Weighted clusters for the spin-1/2 Heisenberg model on a partly diamond-decorated triakis triangular lattice, J = (1, 0.8, −1)

Spins 1/2 sit on the infinite triakis triangular lattice with each bond of one kind replaced by a bonded pair of sites, each joined to both its ends. Its 2D cell has nine sites (A, B1 to B6, C1, C2), and B1(−1,1) is B1 shifted by (−1,1) cells. Each cell's 21 bonds form three symmetry classes:
class 1, J₁ = 1: A–B1, A–B1(−1,1), A–B2, A–B2(−1,1), A–B3, A–B3(0,−1), A–B4, A–B4(0,−1), A–B5, A–B5(1,0), A–B6, A–B6(1,0) (making a connected net)
class 2, J₂ = 0.8: B1–B2, B3–B4, B5–B6 (making dimers)
class 3, J₃ = −1: A–C1, A–C1(1,0), A–C1(0,1), A–C2, A–C2(−1,0), A–C2(0,−1) (original bonds, making a connected net)
H = Σ J Sᵢ·Sⱼ counts each bond once, with ħ = 1. Bound the ground-state energy per site, e.

Bounds are rounded outwards (lower ones down, upper ones up), and a tiny safety margin can shift even round values. Gaps and percentages come from the printed numbers.

Let c₁, c₂, c₃ be the means of ⟨S·S⟩ over each class. Then e = (4/3)c₁ + (4/15)c₂ − (2/3)c₃. Adding angular momenta shows −c₃ ≥ −1/4 on a bond, 12c₁ ≥ −7/2 on a twelve-arm star and 2c₁ + c₂ ≥ −3/4 on a triangle (A, B1, B2). Multiplying by 2/3, 1/15 and 4/15 and summing gives e ≥ −0.6000.

Any state bounds e from above. These repeat a unit along the given cell vectors, perhaps with commuting or disjoint gates on top, so that interval arithmetic can evaluate them on the infinite lattice.
optimized unit | repeated by | e ≤
nine unentangled spins | (1,0) (0,1) | −0.4333
nine spins with 21 commuting gates exp(−iθSᶻSᶻ), one a bond, in local axes | (1,0) (0,1) | −0.4689
one 16-site and two 1-site clusters | (1,0) (1,−2) | −0.4552
one 16-site and two 1-site clusters joined by two 4-site gates | (1,0) (1,−2) | −0.4659

For Anderson's cluster bound, spread one cell's total couplings, 12 for c₁, 2.4 for c₂ and −6 for c₃, over the matching terms in a cluster, to make an operator W. Averaged over its symmetry copies, ⟨W⟩ = 9e in the ground state, so e ≥ λ/9 for its lowest eigenvalue λ. The weights can be tuned, and other terms added with weights that cancel over equivalent places, since neither changes that average. These are six of 50 clusters tried with tuned weights, each the best trade-off of bound and simplicity in its size range, except V, picked as a weaker contrast:
I, a class-3 bond with four of its 19 neighbours: A, C1, B5, B6, B3(0,−1), B4(0,−1)
II, a class-3 bond with six of its 19 neighbours: A, C1, C2(−1,0), C2(0,−1), B5, B6, B3(0,−1), B4(0,−1)
III, a triangle with seven of its 17 neighbours and one further site: A, B1, B2, A(1,−1), B1(−1,1), B2(−1,1), A(−1,1), C1(1,0), C2(0,−1), C1(0,1), C2(−1,0)
IV, a class-2 bond with its two neighbours and nine further sites: B1, B2, A, A(1,−1), C1(1,0), C2(0,−1), B1(−1,1), B2(−1,1), A(−1,1), B3(1,−1), B4(1,−1), B5(1,−1), B6(1,−1)
V, C1 with its three neighbours and nine further sites: C1, A, A(−1,0), A(0,−1), C2(−1,0), C2(0,−1), C2(−1,−1), B5, B6, B1(−1,0), B2(−1,0), B3(0,−1), B4(0,−1)
VI, a triangle with eleven of its 17 neighbours and two further sites: A, B1, B2, A(1,−1), C1(1,0), C2(0,−1), C1, C2, B3(0,−1), B4(0,−1), B5(1,0), B6(1,0), A(1,0), A(0,−1), B1(−1,1), B2(−1,1)

The table has certified lower bounds on e, with the number of free weights in brackets. The gap is from a row's best bound to the best trial state's energy, relative to that energy's magnitude, 0.4689.
cluster | sites | bonds by class | equal weights | tuned weights | added pair terms | added four-site terms | gap | seconds
I | 6 | 4+2+1 | −0.6001 | none free | none free | none free | 28% | <0.1
II | 8 | 4+2+3 | −0.6001 | −0.6001 (1) | −0.6001 (2) | −0.6001 (5) | 28% | 0.2
III | 11 | 8+2+8 | −0.6135 | −0.5701 (2) | none free | −0.5701 (7) | 22% | 0.2
IV | 13 | 12+4+4 | −0.5874 | −0.5398 (7) | −0.5381 (10) | not run | 15% | 0.6
V | 13 | 12+3+9 | −0.5705 | −0.5705 (1) | −0.5699 (2) | −0.5699 (7) | 22% | 0.6
VI | 16 | 14+4+10 | −0.5872 | −0.5167 (10) | −0.5167 (23) | not run | 10% | 10
On VI, tuned weights close 60% of the gap from −0.5872 and added pair terms none.

Number the sites of VI from 1 to 16. Each row's terms share its weight evenly.
for | terms | equal weight | mean in a ground state of that W | tuned weight
c₁ | 1–2, 1–3 | 12/7 | −0.310 | 3
c₁ | 1–9, 1–10, 1–11, 1–12 | 24/7 | −0.308 | 6
c₁ | 1–15, 1–16 | 12/7 | 0.000 | 3
c₁ | 2–4, 3–4 | 12/7 | −0.460 | 0
c₁ | 9–14, 10–14, 11–13, 12–13 | 24/7 | −0.460 | 0
c₂ | 2–3 | 0.6 | 0.250 | 0.6
c₂ | 9–10, 11–12 | 1.2 | 0.250 | 1.2
c₂ | 15–16 | 0.6 | −0.750 | 0.6
c₃ | 1–5, 1–6 | −1.2 | 0.239 | −1.5
c₃ | 1–7, 1–8 | −1.2 | 0.230 | −0.6
c₃ | 4–5, 4–6 | −1.2 | 0.213 | −1.5
c₃ | 5–13, 6–14 | −1.2 | 0.213 | −1.2
c₃ | 7–14, 8–13 | −1.2 | 0.216 | −1.2
Equal weights let c₁ be −0.460 on 2–4 but 0.000 on the equivalent 1–15. Tuning gives these two terms the weights 0 and 1.5, and both means become −0.312 in a mixture of the tuned W's lowest states. For total Sᶻ = 0, 1, 2, 3, 4, W's lowest levels are −4.6500, −4.6247, −4.5733, −4.4937, −4.3825, and no other sector goes below the least of them. With these rounded weights, interval Cholesky factorization proves W ≥ −4.6501, so e ≥ −0.5167.

So −0.5167 ≤ e ≤ −0.4689, which is 0.0356 to 0.0834 below the unentangled state's −0.4333.
uncertified mean | optimum of cluster VI | best trial state | difference × coefficient in e
c₁ | −0.3125 | −0.2849 | 0.0368
c₂ | 0.2500 | 0.2500 | 0.0000
c₃ | 0.2500 | 0.2336 | 0.0109
The last column adds up to 0.0477, which differs from cluster VI's gap of 0.0478 owing to rounding.

Retuning cluster IV, without added terms, at other values of J₃ gives these bounds, beside its uncertified means:
J₃ | e ≥ | c₁ | c₂ | c₃
−1.75 | −0.6624 | −0.33 | 0.25 | 0.25
−1.5 | −0.6215 | −0.33 | 0.25 | 0.25
−1.25 | −0.5806 | −0.33 | 0.25 | 0.24
−0.75 | −0.4991 | −0.33 | 0.25 | 0.24
−0.5 | −0.4584 | −0.33 | 0.25 | 0.24
0 | −0.3775 | −0.33 | 0.25 | 0.00
Used as a trial state at another J₃, the original ground state has energy e + ((2/3)c₃)(J₃ + 1), which can't be below that row's bound. Since e ≤ −0.4689, J₃ = 0 gives c₃ ≥ (−0.3775 + 0.4689)/(2/3) ≥ 0.137.